Boundary terms in a cluster bound for the t–J model on a chain with four-rings and five sites per cell at n = 2/5

Spin-½ electrons move on an infinite one-dimensional lattice with sites A, B, C, D and E in each cell, and the operators c are projected so that no site is doubly occupied. Each cell's bonds, with the far end's cell offset in brackets, are of three types:
  α: A–B, A–D
  β: B–C, B–E, C–D, D–E
  γ: E–C(1)
Coordination numbers are 2 for A, and 3 for B, C, D and E.

  H = Σ_bonds [−t T_ij + J(S_i·S_j − (1/4) n_i n_j)],

with T_ij = Σ_σ (c†_iσ c_jσ + h.c.), n_i = n_i↑ + n_i↓ and S_i the spin at i. Here t = 1 and J = 0.4. There are n = 2/5 electrons per site, or 2 per cell, and e is the ground-state energy per site.

Take the cluster A0 B0 C0 E0 C1, with sites numbered 1 to 5 in that order. Sites are named by position, so B1 is site B of cell 1. Which equalities between the means of equivalent operators raise its lower bound on e most, starting from equal weights?

Bounds are rounded outwards (lower ones down, upper ones up). Gaps and percentages come from the printed numbers.

Averaging a ground state over the lattice's symmetries keeps its energy and gives equivalent terms equal means. The equivalent sites are B ~ D and C ~ E. So if a cluster operator h has the same total coefficient, for each type of term, as one cell of H − μ Σ n_i, then 5e − 2μ = ⟨h⟩, which is at least the lowest level λ of h over all sectors of particle number and Sᶻ. Each bound has its own best μ, and a cluster's means refer to a mixture of the lowest states of h with the right density. The cluster has the bonds α 12, β 23 24, γ 45. Equal weights give
  h = −2(T_12 + T_23 + T_24) − T_45 + 0.8(S_1·S_2 + S_2·S_3 + S_2·S_4) − 0.2(n_1 n_2 + n_2 n_3 + n_2 n_4) + 0.4 S_4·S_5 − 0.1 n_4 n_5 − μ[n_1 + 2 n_2 + (2/3)(n_3 + n_4 + n_5)],
and e ≥ −0.9371 at μ ≈ −1.31. The largest sector has 30 states. Some of the means that should agree are (uncertified)
  T_23 0.682, T_24 0.564;
  S_2·S_3 −0.064, S_2·S_4 −0.126;
  n_2 n_3 0.085, n_2 n_4 0.168;
  n_3 0.431, n_4 0.537, n_5 0.302.

Upper bounds come from trial states. Uncorrelated sites, filled at random, have energy −0.0224. A Fermi sea with one fixed spin direction on each site (a net spin of 0.20 per site) gives e ≤ −0.6313. Matrix-product states of bond dimension 16 and 40 give e ≤ −0.8295 and −0.8296. A gap is the distance from a lower bound to −0.8296, relative to the energy −0.0224 + 0.8296 = 0.8072 gained over the uncorrelated sites.

If operators F and G are equivalent in the lattice, a multiple of F − G may be added to h, and the best one forces ⟨F⟩ = ⟨G⟩. We write S_ij = ½ c†_i σ c_j + h.c. (σ being the Pauli matrices). For the five types of operator whose means disagree most, among simple ones on up to three orbitals, imposing just the most violated relation gives
  n_4 − n_5, with mean 0.235: e ≥ −0.9291;
  n_4 T_12 − n_3 T_12, with mean 0.152: e ≥ −0.9308;
  T_23 − T_24, with mean 0.118: e ≥ −0.9327;
  S_3·S_12 − S_4·S_12, with mean 0.114: e ≥ −0.9308;
  n_4 T_23 − n_3 T_24, with mean 0.107: e ≥ −0.9319.
Each step below makes such trials and keeps the best, reoptimizing all coefficients. An arrow is a translation, and ~ another symmetry.
step | F | G | their sites | ⟨F⟩, ⟨G⟩ before | both after | lower bound | its rise as a share of the starting gap
1 | n_4 | n_5 | E0 ~ C1 | 0.537, 0.302 | 0.446 | −0.9291 | 7.4%
2 | T_23 | T_24 | B0 C0 ~ B0 E0 | 0.675, 0.547 | 0.613 | −0.9243 | 4.5%
3 | n_4 T_13 | n_3 T_14 | E0 A0 C0 ~ C0 A0 E0 | 0.249, 0.167 | 0.223 | −0.9202 | 3.8%
4 | n_3 | n_5 | C0 → C1 | 0.432, 0.423 | 0.426 | −0.9201 | 0.1%

Step 3 brings in operators that h did not contain. Rounded to three decimals, the final certificate, at μ = −1.265, adds to h
  0.289(n_4 − n_5) + 0.421(T_23 − T_24) + 0.521(n_4 T_13 − n_3 T_14) + 0.041(n_3 − n_5).
With 0, 1, 2, … electrons the lowest levels are about 0.00, −1.89, −2.070, −1.45, 0.02, 4.41. The proved minimum gives e ≥ [−2.0705 − 1.265 × 2]/5 = −0.9201.

Optimizing the weights of H's terms imposes 5 relations and gives −0.9201. Whole families add next to nothing to that. The trials were of T_ij, n_i n_j, S_i·S_j, n_k T_ij, S_k·S_ij, n_k n_i n_j and n_k S_i·S_j, alone and in combination.

The gap 0.0905 of the best bound splits among the terms of H by the difference of their uncertified means:
term | coefficient per site | mean in the bound | in the best trial state | part of the gap
S_i·S_j on α bonds | 0.16 | −0.0381 | −0.0579 | −0.003
T_ij on β bonds | −0.8 | 0.6233 | 0.5886 | 0.028
S_i·S_j on β bonds | 0.32 | −0.0783 | −0.0624 | 0.005
T_ij on γ bonds | −0.2 | 0.6590 | 0.3639 | 0.059
S_i·S_j on γ bonds | 0.08 | −0.0666 | −0.0089 | 0.005
Four smaller terms, not listed, make up −0.003.

Result: −0.9201 ≤ e ≤ −0.8296, a gap of 11%. The lower bound comes from step 4, as worked above. The best mean-field energy found, −0.6313, is too high by 0.1983 to 0.2888.